Zero-point energy of AsH₂⁻ with the exact kinetic energy

In AsH₂⁻, let ρ₁ and ρ₂ be the vectors from the central As to the two H atoms, in units of 1.545 Å, and θ the angle between them. Put uᵢ = 1/|ρᵢ|, zᵢ = 1 − uᵢ and d = cos θ + 0.018. With the commonest isotopes and the centre of mass removed, in cm⁻¹,

H = −7.007(∇₁² + ∇₂²) − (0.307∇₁ + 0.307∇₂)² + V₁ + V₂ + 7.007(u₁² + u₂²)(1220d² + 340d³) + W,
Vᵢ = 144000zᵢ² − 64000zᵢ³ + 100000zᵢ⁶,
W = 8.8z₁z₂ − 4400(z₁u₁d + z₂u₂d).

The potential was fitted to B3LYP/def2-TZVPPD gradients near equilibrium, except for the sixth powers, which were added to keep each Vᵢ above most of its quadratic term. The rounded numbers define H. Bound the lowest of its levels E₀ ≤ E₁ ≤ … with zero angular momentum and no exchange symmetry imposed. All claims are about this model, not about experiment.

Bounds, including any figure marked "at least", are rounded outwards (lower ones down, upper ones up), and the coefficients of inequalities in the safe direction. Gaps and percentages come from the printed bounds.

Three steps lead to a solvable operator below H. The term with the sum of gradients is the central As atom's kinetic energy, which is nonnegative and is dropped. By Sturm's theorem Vᵢ ≥ 117000zᵢ². And completing squares, 8.8z₁z₂ ≥ −4.4(z₁² + z₂²) and −4400zᵢuᵢd ≥ −4320zᵢ² − 160·7.007uᵢ²d².

At zero angular momentum ψ depends only on the lengths ρᵢ and on c = cos θ, and on ρ₁ρ₂ψ each −∇ᵢ² acts as −∂²/∂ρᵢ² + uᵢ²L², with L² = −∂_c(1 − c²)∂_c. What is left therefore separates, since both bonds see the same angular operator L² + 1060d² + 340d³. Its lowest levels λ are at least 31.72, 95.38 and 157.57, as found in Legendre polynomials with the potential among high degrees replaced by its minimum.

Each bond is then a Kratzer problem k(−∂²/∂ρ² + λu²) + Dz², with levels D(1 − g/n²) for g = D/k and n = v + ½ + √(g + λ + ¼), v = 0, 1, …. For As–H, k = 7.007 and D = 117000 − 4.4 − 4320 = 112675.6, so g ≈ 16080.4 and the lowest has n − √g ≈ 0.625993 and an energy of at least 1104.26. Adding the two bonds' energies at the same λ, for quanta (v₁, v₂, angular), gives E₀ ≥ 2208.52 from (0, 0, 0), E₁ ≥ 3083.26 from (0, 0, 1), E₂ ≥ 3931.18 from (0, 0, 2) and E₃ ≥ 3939.16 from (0, 1, 0) (100 ms).

That bound on E₀ is 274 under the best upper bound below, or 11% of E₀. In the best trial state below (uncertified), the central atom's kinetic energy accounts for 16 of it, the lowered stretching curves for 183 and the cross terms for 61; the other 14 is gained by relaxing the state.

Now take ρ₁^142.6 exp(−142ρ₁) ρ₂^142.6 exp(−142ρ₂) (1 − cos θ)^18(1 + cos θ)^17 times a polynomial in ρ₁, ρ₂ and cos θ. All integrals are rational multiples of its norm (4.2 s). The Ritz energy ε is an upper bound, and with E₁ ≥ 3083.26 and the variance σ², Temple's lower bound is ε − σ²/(3083.26 − ε), provided that the denominator is positive.

degree | functions | ε | σ² | Temple's bound | gap/E₀
0 | 1 | 2486 | 7396 | 2473 | 0.52%
2 | 10 | 2483.6 | 2985 | 2478.6 | 0.20%
4 | 35 | 2483.013 | 58.48 | 2482.914 | 0.0040%
6 | 84 | 2483.003 | 8.320 | 2482.988 | 0.00060%
8 | 165 | 2483.0014 | 1.213 | 2482.9993 | 8.5×10⁻⁵%
10 | 286 | 2483.00127 | 0.2283 | 2483.00088 | 1.6×10⁻⁵%

So 2483.00088 ≤ E₀ ≤ 2483.00127 for AsH₂⁻. The harmonic frequencies of this H are 2022.7, 2022.5 and 983.4, and half their sum, 2514.3, is too high by at least 31. The best state has ⟨zᵢ⟩ = 0.0109 and ⟨d⟩ = −0.0039, uncertified.

Gaps and ratios use the printed bounds unless stated. Intermediate decimals and uncertified values are each rounded from full precision, but the half sum and the gain from relaxing use the printed ones. The final lower bound is the row of degree 10.